Spin-polarized electrons in a Landau level at ν = 4/9 with V₁ and V₃ repulsion: bounds in the thermodynamic limit

Spin-polarized electrons are restricted to a Landau level of the infinite plane, at filling ν = 4/9. Pairs of relative angular momentum m have the energies V₁ = 1 and V₃ = 0.1, and the others none. The magnetic length is 1. Bound e, the least energy per particle of a translation-invariant state.

Bounds are rounded outwards (lower ones down, upper ones up). Gaps come from the printed numbers.

Uniform Hartree–Fock has e₀ = 2ν Σ V_m = 44/45. Fourier components b_G of the local filling add Σ b_G² U(G)/(2ν), where U = 4 Σ V_m L_m(G²) exp(−G²/2) = (22/5 − (26/5) G² + (3/5) G⁴ − (1/15) G⁶) exp(−G²/2). These periodic states (the crystals are triangular), averaged over translations, bound e from above. Each shows its first shells with |b_G| > 0.002, with U at the unrounded G, and r collects the other shells and the rounding.
Stripes of wave number 1.65, G ≈ 1.65, 3.30, 4.95: e₀ + (9/8)·[2·0.313²·(−1.706) + 2·0.054²·(−0.290) + 2·0.092²·(−0.004) + r] ≤ 0.599, with r ≈ −0.001.
Electron crystal, G ≈ 1.80, 3.11, 3.59: e₀ + (9/8)·[6·0.197²·(−1.668) + 6·0.045²·(−0.397) + 6·0.010²·(−0.168) + r] ≤ 0.534, with r ≈ −0.002.
Two-electron bubbles, G ≈ 1.27, 2.20, 2.54: e₀ + (9/8)·[6·0.177²·(−1.207) + 6·0.027²·(−1.270) + 6·0.055²·(−0.878) + r] ≤ 0.689, with r ≈ −0.009.
Three-electron bubbles, G ≈ 1.04, 1.80, 2.07: e₀ + (9/8)·[6·0.173²·(−0.338) + 6·0.036²·(−1.668) + 6·0.058²·(−1.417) + r] ≤ 0.854, with r ≈ −0.008.

The pair projector on m has the Fourier transform 4π L_m(q²) exp(−q²/2), with Laguerre's L_m. A positive-definite interaction costs at least its Hartree energy less its self-energy, which for that projector is ν − (−1)^m per particle. Pairs with even m don't occur, so their energies can be changed freely, and the others can be lowered. So use any pair energies w_m with w_m ≤ V_m for odd m and P(x) = Σ w_m L_m(x) ≥ 0 for x = q² ≥ 0. Then e ≥ −(5/9) Σ_even w_m + (13/9) Σ_odd w_m.
With w₀, …, w₄ = 0.88, 0.46, 0.24, 0.1, 0.05, Σ w_m L_m(x) = 1.73 − 1.44 x + 0.84 x²/2! − 0.3 x³/3! + 0.05 x⁴/4!. An exact root count shows P ≥ 0, with local minima of 0.0020 at q ≈ 1.82 and 0.0020 at q ≈ 2.95. So e ≥ (−5/9)·1.17 + (13/9)·0.56 ≥ 0.158.

The table gives the best such bound, with w_m to six places, as more m are used, so its rows are separate certificates that can beat the more coarsely rounded working above. It also describes the dual optimum (uncertified): the rings where P = 0, which carry all its structure factor, and its pairs per particle in each channel, which would be 8/9 without correlations.
m ≤ | e ≥ | gap | first rings, q | pairs, m = 1, 3, … | time
0 | 0.000 | 120% | – | – | 7 ms
2 | 0.000 | 120% | – | – | 90 ms
4 | 0.159 | 84% | 1.82, 2.94 | 0, 1.60 | 0.2 s
6 | 0.159 | 84% | 1.82, 2.94 | 0, 1.60, 2.18 | 0.2 s
8 | 0.162 | 84% | 1.82, 2.91 | 0, 1.62, 1.93, 0 | 0.2 s
12 | 0.169 | 82% | 1.79, 2.59, 3.25 | 0, 1.69, 1.59, 0 | 0.2 s
20 | 0.169 | 82% | 1.79, 2.58, 3.22 | 0, 1.70, 1.59, 0 | 0.2 s
32 | 0.170 | 82% | 1.79, 2.42, 2.88 | 0, 1.71, 1.56, 0 | 1 s
So 0.170 ≤ e ≤ 0.534, with the lower bound from the row m ≤ 32, whose own certificate isn't printed. Gaps are shares of e₀ − 0.534 ≈ 0.444, and include the trial state's error.

Other fillings, with m ≤ 20:
ν | e ≥ | e ≤ | best state tried
1/6 | 0.000 | 0 | Laughlin 1/5 with quasiholes
1/4 | 0.000 | 0.058 | electron crystal
1/3 | 0.019 | 0.212 | electron crystal
2/5 | 0.102 | 0.394 | electron crystal
1/2 | 0.315 | 0.718 | electron crystal